The best order of 5 unequal line charges on a ring

5 classical particles move on a circle of radius 1: 3 of kind A (charge q = 1), 1 of kind B (charge q = 2) and 1 of kind C (charge q = 4). A pair at chord distance r adds −qq′ ln r. Find the order in the ground state, and enclose its energy E₀.

Bounds, including the cost of other orders, are rounded outwards (lower ones down, upper ones up), and the closest rival's energy down and its slack up. Percentages come from the printed bounds.

Clusters first. Each pair is best off diametrically opposite, which gives AA 3 × (−0.6931), AB 3 × (−1.3863), AC 3 × (−2.7726), BC 1 × (−5.5452). So E₀ ≥ −20.11. The sum of a triple's three such pair energies has the minimum (certified as below) AAA −1.648 (×1), AAB −2.807 (×3), AAC −5.306 (×3), ABC −8.163 (×3). Each pair lies in 3 triples, and dividing the total by 3 gives E₀ ≥ −16.83. The 5 clusters of 4, divided by 3, give −14.69.

In a fixed cyclic order a pair's angle θ stays between 0 and 2π, and with r = 2 sin(θ/2) its energy has a second derivative of at least (1/4)qq′. Under shifts δ with Σqδ = 0, the pairs' Taylor terms ½ × (1/4)qq′(δ − δ′)² add up to (9/8)Σqδ², as Σq = 9. So trial angles with net torques G (per radian) bound their whole order by E ≥ E_trial − Σ (2/9)G²/q. Take AABAC at 0, 47, 109, 173, 267 degrees. For each later particle, a row gives the distance, the pair energy and the torque on that particle, each calculated from the angles.
A₁ | 0.797, 0.226276, 1.14992 | 1.628, −0.974988, 0.71329 | 1.996, −0.69128, 0.03058 | 1.451, −1.488319, −1.89793
A₂ | 1.03, −0.059265, 1.66428 | 1.782, −0.577744, 0.25476 | 1.879, −2.523779, −0.72794
B₃ | 1.06, −0.116233, 1.60033 | 1.963, −5.396828, 0.77752
A₄ | 1.463, −1.521156, 1.86503
particle | G | slack
A₁ | 0.00414 | 3.8×10⁻⁶
A₂ | −0.04118 | 0.00038
B₃ | −0.00028 | 8.7×10⁻⁹
A₄ | 0.02064 | 9.5×10⁻⁵
C₅ | 0.01668 | 1.5×10⁻⁵
The rows' pair energies sum to −2.928311 − 3.160788 − 5.513061 − 1.521156. The minimum for AABAC is therefore in [−13.12381, −13.12331].

trial for AABAC | lower | upper | gap/(Σ_pairs qq′)
equal spacing | −13.8 | −12.3 | 5.2%
equilibrium rounded to 5° | −13.135 | −13.111 | 0.083%
equilibrium rounded to 1° | −13.12381 | −13.12331 | 0.0017%
equilibrium rounded to 0.1° | −13.1235521 | −13.1235465 | 1.9×10⁻⁵%
Here Σ_pairs qq′ = 29. Measured from the final upper bound, the cluster bounds leave 24%, 13% and 5.4%.

The closest rival, AAABC, taken at 0, 46, 91, 154, 267, has the torques −0.002, −0.008, −0.003, −0.058, 0.072, so it can't go below its energy less its slack, −13.0874 − 0.0007 = −13.0881. Certifying all 2 orders (up to rotation and reflection) at their equilibria, in interval arithmetic, took under 0.01 s.
rank | order | spacings, each to the nearest degree | E, at least
1 | AABAC | 47, 62, 64, 94, 93 | −13.1235499
2 | AAABC | 46, 45, 63, 114, 93 | −13.0879
The first equilibrium's energy is at most −13.1235498. So −13.1235499 ≤ E₀ ≤ −13.1235498, and the ground state is AABAC. Any inequivalent order costs at least 0.035 more, about 0.12% of Σ_pairs qq′.